Barta bounds for the 5dδ level of ClH¹⁷⁺ at R = 2

An electron in ℝ³ has H = −½Δ − 17/r_A − 1/r_B in atomic units, with A and B fixed 2 apart. With ξ = (r_A+r_B)/2 and η = (r_B−r_A)/2, 5dδ is ρ²e^(2iφ)f(ξ)g(η), in cylindrical ρ and φ, where f has 2 nodes and g has no node. We enclose its energy E without any integral.

Bounds are rounded outwards (lower ones down, upper ones up). Gaps come from the printed bounds.

For E = −(1/2)p², 2r_Ar_B(H−E) acts on fg as the sum of
X = −(ξ²−1)∂² − 6ξ∂ + p²(ξ²−1) − 36ξ and Y = −(1−η²)∂² + 6η∂ + p²(1−η²) − 32η.
X's third eigenvalue α and Y's lowest β grow with p and cancel at 5dδ, so α + β ≥ 0 at some p proves E ≥ −(1/2)p². Barta's inequality, applied between the nodes, keeps them within the ranges of Xf/f and Yg/g for trial functions with the right numbers of nodes. These ratios have poles unless Xf and Yg vanish at the nodes.

From below, take p = 3.495, t = (ξ−1)/(ξ+1) in [0,1), and f = (ξ+1)^(2.1503) e^(−3.495ξ)h(t). Then Xf/f has the term (6.99×5.1503 − 36)ξ ≥ 0.000597, and the rest is −21.4815 − 8.9244t − [t(1−t)²h″ + (3 − 11.6794t − 5.3006t²)h′]/h. Put h = (t−0.14939)(t−0.33895)exp(∫v dt) with v ≈ 0.0158 + 0.0028t, which makes Xf vanish at 0.14939 and 0.33895. That makes the rest
7.4037 − 0.0462t + 0.0796t² + 0.0008t³ − (7×10⁻⁵)t⁴ − (8×10⁻⁶)t⁵,
whose turning and end values are 7.4037 at t = 0, 7.3970 at 0.29 and 7.4378 at 1. Adding the ξ term's 0.000597, α ≥ 7.397.
Put g = exp(∫v dη) with v = 4.3669 − 0.2662η. Then Yg/g = 12.2150 − 32η − 12.2150η² − (1−η²)(18.8036 − 2.3249η + 0.0709η²) + 6η(4.3669 − 0.2662η)
= −6.5886 − 3.4737η + 4.9205η² − 2.3249η³ + 0.0709η⁴,
whose turning and end values are 4.2014 at η = −1, −7.3945 at 0.61, −7.3767 at 0.87 and −7.3958 at 1. So β ≥ −7.396, α + β ≥ 0.001, and E ≥ −(1/2)(3.495)² ≥ −6.1076. Here and below, coefficients are shown rounded, but each step and value uses the exact ones.

From above, take p = 3.45, and f = (ξ+1)^(2.21) e^(−3.45ξ)h(t). Then Xf/f has the term (6.9×5.21 − 36)ξ ≤ −0.051, and the rest is −21.879 − 9.304t − [t(1−t)²h″ + (3 − 11.38t − 5.42t²)h′]/h. Put h = (t−0.153)(t−0.344)exp(∫v dt) with v ≈ 0.126 − 0.308t, which makes Xf vanish at 0.153 and 0.344. That makes the rest
6.071 + 3.784t − 5.998t² − 0.396t³ + 0.268t⁴ − 0.095t⁵,
whose turning and end values are 6.071 at t = 0, 6.658 at 0.31 and 3.633 at 1. Adding the ξ term's −0.051, α ≤ 6.61.
Put g = exp(∫v dη) with v = 5.2 − 1.31η. Then Yg/g = 11.903 − 32η − 11.903η² − (1−η²)(25.73 − 13.624η + 1.716η²) + 6η(5.2 − 1.31η)
= −13.828 + 12.824η + 4.251η² − 13.624η³ + 1.716η⁴,
whose turning and end values are −7.060 at η = −1, −17.426 at −0.45, −7.013 at 0.73 and −8.660 at 1. So β ≤ −7.01, α + β ≤ −0.4, and E ≤ −(1/2)(3.45)² ≤ −5.95.

At p = 3.495, α's floor 7.397 becomes 2.74 with the node 0.14939 at 0.13939, −68.05 with the node 0.14939 at 0.15939, −61.74 with the node 0.33895 at 0.32895 and 3.82 with the node 0.33895 at 0.34895. At p = 3.495, β's floor −7.396 becomes −33.60 without the coefficient 4.3669 and −8.09 without the coefficient −0.2662. Without (ξ+1)^(2.1503), Xf/f would fall like −15.03ξ and give no bound.

Tuning p, the nodes and the polynomials in the two exponents, of the listed degrees in t and η, gives these bounds on E. It starts from a fit to the finite-difference results below. The slack is how far the floors lie under α and β at the true p.
degrees | lower | upper | gap/(−E) | slack under α, β | time
2, 0 | −11.0 | −2.3 | 143% | 1×10⁻⁵, 25 | 0.1 s
2, 1 | −6.13 | −5.07 | 17% | 1×10⁻⁵, 0.2 | 90 ms
3, 2 | −6.107 | −6.037 | 1.1% | <10⁻⁶, 0.03 | 90 ms
3, 3 | −6.104 | −6.092 | 0.20% | <10⁻⁶, 0.003 | 0.1 s
4, 4 | −6.1036 | −6.1024 | 0.020% | <10⁻⁶, 0.0005 | 0.1 s
5, 6 | −6.103436 | −6.103394 | 0.00069% | <10⁻⁶, 3×10⁻⁵ | 0.2 s
6, 8 | −6.1034335 | −6.1034304 | 5.1×10⁻⁵% | <10⁻⁶, 1×10⁻⁵ | 0.2 s

Finite differences, uncertified, give E ≈ −6.10343 and α = −β ≈ 7.374, with f vanishing at t ≈ 0.149 and 0.339. At degree 2, the best Yg/g touches its floor at 0.61 (weight 0.79) and 1.00 (weight 0.21), the weights being the Lagrange multipliers of the search for the highest floor. As a distribution these have ⟨η⟩ = 0.69 and ⟨η²⟩ = 0.50, against the true 0.69 and 0.51.